Intermediate Hamiltonians for a sum of inverse powers

In the continuum in three dimensions, H = −∇² + V(r) (ħ = 1, mass ½), with V(r) = −6/r + 0.5/r⁴. Bound the lowest level E with ℓ = 0 and with ℓ = 1, by splitting off a solvable Coulomb Hamiltonian H₀ and projecting the rest on N functions. Errors, in brackets, are relative to the binding energy.

Bounds are rounded outwards (lower ones down, upper ones up), and the Sturmians' κ and Z in the safe direction. Errors come from the printed numbers.

Write H = H₀ + W with W > 0. By Cauchy–Schwarz, W ≥ Σ|i⟩(B⁻¹)ᵢⱼ⟨j| for any N functions, where Bᵢⱼ = ⟨i|1/W|j⟩. Bazley takes H₀'s lowest eigenstates, so the levels are bounded below by those of an N×N matrix, but capped at the first level of H₀ that is left out. Ritz's upper bound uses ⟨i|W|j⟩ in place of B⁻¹. Integrals and eigenvalues are enclosed in interval arithmetic, and errors are measured from the middle of a validated node count's interval. The tables give that matrix's lowest eigenvalue, the cap, and the resulting bounds.

For ℓ = 0, −2.97416 < E < −2.97415, and the next level is between −1.204 and −1.203. The base potential −6/r leaves W = 0.5/r⁴. H₀'s levels begin −9, −9/4 and −1, and its first two reduced radial functions are r e^(−3r) and (1 − 3r/2)r e^(−3r/2). In the first, ⟨1/W⟩ = 5/9 ≈ 0.555556, whose inverse 1.80000 replaces a ⟨W⟩ that diverges. For N = 2, with normalized functions, B ≈ [[0.555556, −1.96197], [−1.96197, 71.1111]] and B⁻¹ ≈ [[1.99432, 0.0550236], [0.0550236, 0.0155806]].
N | matrix's lowest | cap | lower | Ritz | lower, next level
1 | −7.200 | −9/4 | −7.20 (142%) | infinite | −2.25 (87%)
2 | −7.006 | −1 | −7.01 (136%) | not tried | −2.24 (86%)
3 | −6.947 | −9/16 | −6.95 (134%) | not tried | −2.23 (85%)
4 | −6.921 | −0.36 | −6.93 (133%) | not tried | −2.23 (85%)
6 | −6.900 | −9/49 | −6.90 (132%) | not tried | −2.23 (85%)

The deeper base −24/r, tuned for N = 6, has the levels −144, −36 and −16. In its lowest state, ⟨1/W⟩ ≈ 0.001214939, whose inverse 823.087 replaces a ⟨W⟩ that diverges. For N = 2, with normalized functions, B ≈ [[0.001214939, −0.001932951], [−0.001932951, 0.02263337]] and B⁻¹ ≈ [[952.508, 81.3468], [81.3468, 51.1298]].
N | matrix's lowest | cap | lower | Ritz | lower, next level
1 | 679.1 | −36 | −36.0 (1110%) | infinite | −36.0 (2890%)
2 | 6.875 | −16 | −16.0 (438%) | not tried | −16.0 (1230%)
3 | −2.577 | −9 | −9.00 (203%) | not tried | −9.00 (648%)
4 | −2.97605 | −5.76 | −5.76 (94%) | not tried | −5.76 (379%)
6 | −2.98039 | −144/49 | −2.9804 (0.21%) | not tried | −2.94 (144%)
The cap sets the lower bound on E at N = 1, 2, 3 and 4.

Bound Coulomb states are not complete, but the Sturmians Sₙ, which are r e^(−κr) times Laguerre polynomials orthonormal in the weight 1/r, are. With a base −Z/r, they make H₀ + κ² diagonal, with entries 2κ(n + 1) − Z for n = 0, 1, …. Projecting W on Sₙ/r then proves E ≥ −κ² if that diagonal plus B⁻¹ is positive, and no omitted entry is negative. Any Z ≥ 6 keeps W positive, and Z is taken about as large as the omitted entries allow. The Ritz column uses its own κ, at which −κ² is its result. For N = 1, κ = 1.743 and Z = 6.97 give the entries −3.484 and 0.002, and B⁻¹ ≈ 3.48514 lifts the first to 0.0011. For N = 2, κ = 1.7332 and Z = 10.3 give the entries −6.8336, −3.3672 and 0.0992. Then B ≈ [[0.1124062, −0.06902653], [−0.06902653, 0.1564925]], and the sum [[5.36753, 5.38174], [5.38174, 5.39669]] has determinant 0.0038.
N | κ | Z | lower | Sturmian Ritz | time
1 | 1.743 | 6.97 | −3.039 (2.2%) | infinite | 80 ms
2 | 1.7332 | 10.3 | −3.004 (1.0%) | not tried | 0.2 s
3 | 1.7292 | 13.8 | −2.991 (0.57%) | not tried | 0.3 s
4 | 1.727 | 17 | −2.9826 (0.28%) | not tried | 0.5 s
6 | 1.72511 | 24 | −2.9761 (0.065%) | not tried | 0.9 s
From below, six Sturmians beat the best result with six bound states.

For ℓ = 1, −1.878538 < E < −1.878537, and the next level is between −0.8815 and −0.8814. With the base −6/r, H₀'s levels begin −9/4, −1 and −9/16, and its first two reduced radial functions are r²e^(−3r/2) and (1 − r/2)r²e^(−r). In the first, ⟨1/W⟩ = 1120/27 ≈ 41.4815, whose inverse 0.0241071 replaces ⟨W⟩ = 27/16 = 1.6875. For N = 2, with normalized functions, B ≈ [[41.48148, −101.4686], [−101.4686, 1190.000]] and B⁻¹ ≈ [[0.0304604, 0.00259729], [0.00259729, 0.00106180]].
N | matrix's lowest | cap | lower | Ritz | lower, next level
1 | −2.226 | −1 | −2.23 (19%) | −0.56 (70%) | −1.000 (13%)
2 | −2.220 | −9/16 | −2.22 (18%) | −1.46 (22%) | −0.999 (13%)
3 | −2.217 | −0.36 | −2.22 (18%) | −1.51 (20%) | −0.999 (13%)
4 | −2.215 | −1/4 | −2.22 (18%) | −1.53 (19%) | −0.999 (13%)
6 | −2.214 | −9/64 | −2.22 (18%) | −1.54 (18%) | −0.998 (13%)

The deeper base −21/r, tuned for N = 6, has the levels −441/16, −49/4 and −441/64. In its lowest state, ⟨1/W⟩ ≈ 0.0240745, whose inverse 41.5377 replaces ⟨W⟩ = 74907/256 ≈ 292.605. For N = 2, with normalized functions, B ≈ [[0.02407454, −0.01309190], [−0.01309190, 0.07685582]] and B⁻¹ ≈ [[45.7783, 7.79804], [7.79804, 14.3397]].
N | matrix's lowest | cap | lower | Ritz | lower, next level
1 | 13.98 | −49/4 | −12.3 (555%) | 266 (14300%) | −12.3 (1300%)
2 | −1.064 | −441/64 | −6.90 (267%) | −0.41 (78%) | −6.90 (683%)
3 | −1.8504 | −4.41 | −4.41 (135%) | −1.828 (2.7%) | −4.41 (400%)
4 | −1.878642 | −49/16 | −3.07 (63%) | −1.8759 (0.14%) | −3.07 (248%)
6 | −1.878776 | −441/256 | −1.87878 (0.013%) | −1.8767 (0.098%) | −1.723 (95%)
The cap sets the lower bound on E at N = 1, 2, 3 and 4.

With Sturmians, the entries are 2κ(n + 2) − Z. For N = 1, κ = 1.384 and Z = 8.3 give the entries −2.764 and 0.004, and B⁻¹ ≈ 2.76668 lifts the first to 0.0027. For N = 2, κ = 1.3743 and Z = 10.9 give the entries −5.4028, −2.6542 and 0.0944. Then B ≈ [[0.1828903, −0.02090984], [−0.02090984, 0.1766783]], and the sum [[0.139957, 0.655984], [0.655984, 3.08344]] has determinant 0.0012.
N | κ | Z | lower | Sturmian Ritz | time
1 | 1.384 | 8.3 | −1.916 (2.0%) | −1.44 (23%) | 80 ms
2 | 1.3743 | 10.9 | −1.889 (0.56%) | −1.790 (4.7%) | 0.2 s
3 | 1.3718 | 13.7 | −1.8819 (0.18%) | −1.849 (1.6%) | 0.4 s
4 | 1.3711 | 16 | −1.8800 (0.078%) | −1.8689 (0.51%) | 0.6 s
6 | 1.37073 | 21 | −1.87891 (0.020%) | −1.8749 (0.19%) | 1.0 s
From below, these Sturmians don't beat the best result with six bound states.